Temple and Schur bounds for Mn₅ as a 5-site fragment of the square lattice

All 5 sites are Mn³⁺ (s = 2). H = Σ J Sᵢ·Sⱼ over 5 bonds (model values, cm⁻¹):
J = 25 on 2–3
J = 20 on 1–2, 1–4, 4–5
J = 18 on 2–5
Bound E(S), the lowest energy of total spin S, and find the ground state's spin.

Bounds are rounded outwards (lower ones down, upper ones up), and the squared elements w and the terms of Schur's sum are rounded up. Errors and differences come from the printed numbers.

With S(…) summing spins, H is H₀ = 20 S(1,5)·S₄ + 18 S(1,3,4,5)·S₂ plus V = 2 S₁·S₂ + 7 S₂·S₃ − 18 S₂·S₄. If S(1,5), S(1,4,5) and S(1,3,4,5) have spins a, b and c, H₀ has Kambe's levels ε = −10 a(a+1) + 10 b(b+1) − 9 c(c+1) + 9 S(S+1) − 114. Piece by piece,
  2 S₂·S(1,3) ≥ −2×2×(4 + 1) = −20
  5 S₂·S₃ ≥ −5×2×(2 + 1) = −30
  −18 S₂·S₄ ≥ −18×2×2 = −72
Pairs in several pieces get their full J: 5 + 2 = 7 on 2–3. So V ≥ −20 − 30 − 72 = −122.

By Weyl, a sector's nth level is at least its nth ε − 122; ρ is this bound for n = 2. Its first Kambe state has ⟨H⟩ = η ≥ E, where each bond of V adds J × projection factors × the dot product of the groups it joins. V's squared elements w to other states follow from 6j symbols, and only nonzero ones are listed. Temple gives E ≥ η − Σw/(ρ − η) if η < ρ. The Schur complement gives E ≥ L if L < ρ and Σ w/(ε − 122 − L) ≤ η − L.

S = 2, 65 multiplets: (a, b, c) = (4, 2, 4) at ε = −380, (4, 3, 4) at −320, (4, 2, 3) at −308, (3, 2, 4) at −300, …
  η = −380 + 2×(5/12)×(−10) + 7×(1/2)×(−10) − 18×(−1/3)×(−10) = −1450/3, between −483.334 and −483.333, and ρ = −442.
  To (4, 3, 4) at −320: w = (2 + 2×18)²×125/252 < 716.3
  To (4, 2, 3) at −308: w = (5×2 − 6×7 + 4×18)²×1/28 < 57.15
  To (3, 2, 4) at −300: w = 2²×25/28 < 3.572
  To (3, 1, 3) at −268: w = 2²×243/245 < 3.968
  To (4, 3, 3) at −248: w = (2 + 2×18)²×5/588 < 12.28
  To (3, 3, 4) at −240: w = 2²×5/588 < 0.03402
  To (3, 2, 3) at −228: w = 2²×9/196 < 0.1837
  To (3, 3, 3) at −168: w = 2²×1/6860 < 0.0005831
  Temple: E ≥ −483.334 − 793.4883031/41.333 ≥ −502.54, worse than Weyl's −502.
  Schur: L = −497.32 works, as 716.3/55.32 + 57.15/67.32 + 3.572/75.32 + 3.968/107.32 + 12.28/127.32 + 0.03402/135.32 + 0.1837/147.32 + 0.0005831/207.32 ≤ 12.949 + 0.849 + 0.048 + 0.037 + 0.097 + 0.001 + 0.002 + 0.001 = 13.984 ≤ 13.986.

S = 1, 45 multiplets: (a, b, c) = (4, 2, 3) at ε = −344, (3, 1, 3) at −304, (4, 2, 2) at −290, (4, 3, 3) at −284, …
  η = −344 + 2×(5/12)×(−8) + 7×(1/2)×(−8) − 18×(−1/3)×(−8) = −1280/3, between −426.6667 and −426.6666, and ρ = −426.
  To (3, 1, 3) at −304: w = 2²×48/35 < 5.4858
  To (4, 2, 2) at −290: w = (5×2 − 6×7 + 4×18)²×2/45 < 71.112
  To (4, 3, 3) at −284: w = (2 + 2×18)²×20/21 < 1375.3
  To (3, 2, 3) at −264: w = 2²×4/7 < 2.2858
  To (3, 1, 2) at −250: w = 2²×12/25 = 1.92
  To (4, 3, 2) at −230: w = (2 + 2×18)²×1/63 < 22.921
  To (3, 2, 2) at −210: w = 2²×2/35 < 0.22858
  To (3, 3, 3) at −204: w = 2²×4/245 < 0.065307
  To (3, 3, 2) at −150: w = 2²×1/3675 < 0.0010885
  Temple: E ≥ −426.6667 − 1479.3195755/0.6666 ≥ −2645.87, worse than Weyl's −466.
  Schur: L = −456.16 works, as 5.4858/30.16 + 71.112/44.16 + 1375.3/50.16 + 2.2858/70.16 + 1.92/84.16 + 22.921/104.16 + 0.22858/124.16 + 0.065307/130.16 + 0.0010885/184.16 ≤ 0.1819 + 1.6104 + 27.4183 + 0.0326 + 0.0229 + 0.2201 + 0.0019 + 0.0006 + 0.0001 = 29.4888 ≤ 29.4933.

S = 3, 70 multiplets: (a, b, c) = (4, 3, 5) at ε = −356, (4, 2, 4) at −326, (3, 3, 5) at −276, (4, 4, 5) at −276, …
  η = −356 + 2×(13/40)×(−12) + 7×(2/5)×(−12) − 18×(−1/20)×(−12) = −408.2, and ρ = −448.
  To (4, 2, 4) at −326: w = (2 + 2×18)²×55/63 < 1260.7
  To (3, 3, 5) at −276: w = 2²×27/28 < 3.8572
  To (4, 4, 5) at −276: w = (2 + 2×18)²×33/100 = 476.52
  To (4, 3, 4) at −266: w = (13×2 − 24×7 + 2×18)²×11/3600 < 34.333
  To (3, 2, 4) at −246: w = 2²×55/49 < 4.4898
  To (3, 4, 5) at −196: w = 2²×3/700 < 0.017143
  To (3, 3, 4) at −186: w = 2²×11/336 < 0.13096
  To (4, 4, 4) at −186: w = (2 + 2×18)²×11/2800 < 5.6729
  To (3, 4, 4) at −106: w = 2²×1/19600 < 0.00020409
  Temple fails, as η ≥ ρ.
  Schur: L = −470.74 works, as 1260.7/22.74 + 3.8572/72.74 + 476.52/72.74 + 34.333/82.74 + 4.4898/102.74 + 0.017143/152.74 + 0.13096/162.74 + 5.6729/162.74 + 0.00020409/242.74 ≤ 55.4398 + 0.0531 + 6.5511 + 0.415 + 0.0438 + 0.0002 + 0.0009 + 0.0349 + 0.0001 = 62.5389 ≤ 62.54.

S = 0, 16 multiplets: (a, b, c) = (4, 2, 2) at ε = −308, (3, 1, 2) at −268, (4, 3, 2) at −248, (2, 0, 2) at −228, …
  η = −308 + 2×(5/12)×(−6) + 7×(1/2)×(−6) − 18×(−1/3)×(−6) = −370, and ρ = −390.
  To (3, 1, 2) at −268: w = 2²×27/10 = 10.8
  To (4, 3, 2) at −248: w = (2 + 2×18)²×10/7 < 2063
  To (3, 2, 2) at −228: w = 2²×9/28 < 1.286
  To (3, 3, 2) at −168: w = 2²×6/245 < 0.09796
  Temple fails, as η ≥ ρ.
  Schur: L = −415.65 works, as 10.8/25.65 + 2063/45.65 + 1.286/65.65 + 0.09796/125.65 ≤ 0.422 + 45.192 + 0.02 + 0.001 = 45.635 ≤ 45.65.

Diagonalization certifies −489.1527 ≤ E(2) ≤ −489.1526. Errors from that upper end, relative to η − E ≈ −483.333 + 489.1526 = 5.8196, with Schur and Ritz keeping the lowest Kambe states exactly:
  Weyl: ≥ −502 (221%)
  Temple: ≥ −502.54 (230%)
  1 state: ≥ −497.32 (140%), ≤ −483.333 (100%)
  2 states: ≥ −489.38 (3.9%), ≤ −488.94 (3.7%)
  3 states: ≥ −489.38 (3.9%), ≤ −488.95 (3.5%)
  5 states: ≥ −489.35 (3.4%), ≤ −488.98 (3.0%)
  10 states: ≥ −489.1574 (0.082%), ≤ −489.1468 (0.10%)
Second-order perturbation theory, −483.333 − 716.3/60 − 57.15/72 − 3.572/80 − 3.968/112 − 12.28/132 − 0.03402/140 − 0.1837/152 − 0.0005831/212 ≈ −496.24, is too low by 122% of η − E.

For other spins Weyl gives E(4) ≥ −434 from (4, 4, 6), E(5) ≥ −370 from (4, 5, 7), E(6) ≥ −286 from (4, 6, 8), and no less for the rest. So S = 2 is lowest, by between −470.74 + 489.1526 = 18.4126 and −426.6666 + 489.1527 = 62.4861 cm⁻¹.